A renormalized lower bound for the spin-1 Ising chain with single-ion anisotropy and a field along z

Each site n ∈ ℤ has a spin Sₙ of length 1 (ħ = 1), and

H = Σₙ [−SˣₙSˣₙ₊₁ + 0.25 (Sᶻₙ)² − 2 Sᶻₙ].

Bound the ground-state energy per site, e, by consistent marginals that a matrix-product tensor compresses.

Bounds are rounded outwards (lower ones down, upper ones up). Gaps come from the printed numbers.

Take the matrix-product state with A(+) = [[20, 0], [0, 7]], A(0) = [[0, 8], [8, 0]] and A(−) = [[1, 0], [0, 3]]. On the entries 11, 12, 22 of a symmetric M, its transfer map M → ΣAMAᵀ is [[401, 0, 64], [0, 207, 0], [64, 0, 58]], with leading eigenvalue 412.55. Contracting with the fixed point [[0.847, 0], [0, 0.153]] (shown rounded) on both sides gives ⟨SˣₙSˣₙ₊₁⟩ = 0.1894, ⟨(Sᶻₙ)²⟩ = 0.9458 and ⟨Sᶻₙ⟩ = 0.9397, so e ≤ −1.8323. Bond dimension χ = 16 gives e ≤ −1.833749. The best product state found has −1.764047, which puts the correlation energy at about 0.069702. Gaps to −1.833749, in brackets below, are fractions of that.

Minimizing the energy over density matrices of a window whose left and right marginals agree gives e ≥ −1.906 on 2 sites (104%), −1.857 on 3 (33%), −1.8430 on 4 (13%) and −1.8380 on 5 (6.1%), the last in 2 s.

Beyond four sites, keep only ω = (1⊗W⊗1)ρ(1⊗W⊗1)ᵀ, of side 9χ², where W sends the inner spins to the product of their matrices: ++ → [[400, 0], [0, 49]], +0 → [[0, 160], [56, 0]], +− → [[20, 0], [0, 21]], 0+ → [[0, 56], [160, 0]], 00 → [[64, 0], [0, 64]], 0− → [[0, 24], [8, 0]], −+ → [[20, 0], [0, 21]], −0 → [[0, 8], [24, 0]], −− → [[1, 0], [0, 9]], and so on. If R and L multiply in one more spin's matrix on the right and on the left, the next length's ω′ ⪰ 0 has tr_right ω′ = (1⊗R)ω(1⊗R)ᵀ and tr_left ω′ = (L⊗1)ω(L⊗1)ᵀ. The state is also averaged over the rotation by π about z, which the four-site ρ must respect. The true state meets all these conditions whatever the tensor, so each entry below is a lower bound on e. A column ends when it stalls, closes the gap or grows costly.

sites | side of ρ | the tensor above | a χ = 3 tensor with energy −1.833658
6 | 729 | −1.8359 (3.1%), 0.2 s | −1.8359 (3.1%), 2 s
8 | 6561 | −1.83433 (0.83%), 0.4 s | −1.83432 (0.82%), 5 s
12 | 3¹² | −1.83386 (0.16%), 0.8 s | −1.833843 (0.13%), 14 s
16 | 3¹⁶ | −1.833822 (0.10%), 1 s | −1.833808 (0.085%), 23 s
24 | 3²⁴ | −1.833819 (0.10%), 2 s | −1.833805 (0.080%), 36 s
32 | 3³² | −1.833819 (0.10%), 3 s | not run

Compression leaves a gap of 0.000056 at best in this table, 76 times smaller than the 0.004251 of five full sites. A random χ = 2 tensor gives −1.8358 (2.9%) on 12 sites. Altogether −1.833805 ≤ e ≤ −1.833749. The lower bound comes from the table's entry for 24 sites and χ = 3, and the upper from the state with χ = 16, by separate certificates that are not printed.

uncertified mean | optimum on 24 sites, χ = 3 | a trial state of large χ
SˣₙSˣₙ₊₁ | 0.1989 | 0.1985
(Sᶻₙ)² | 0.9404 | 0.9406
Sᶻₙ | 0.9350 | 0.9352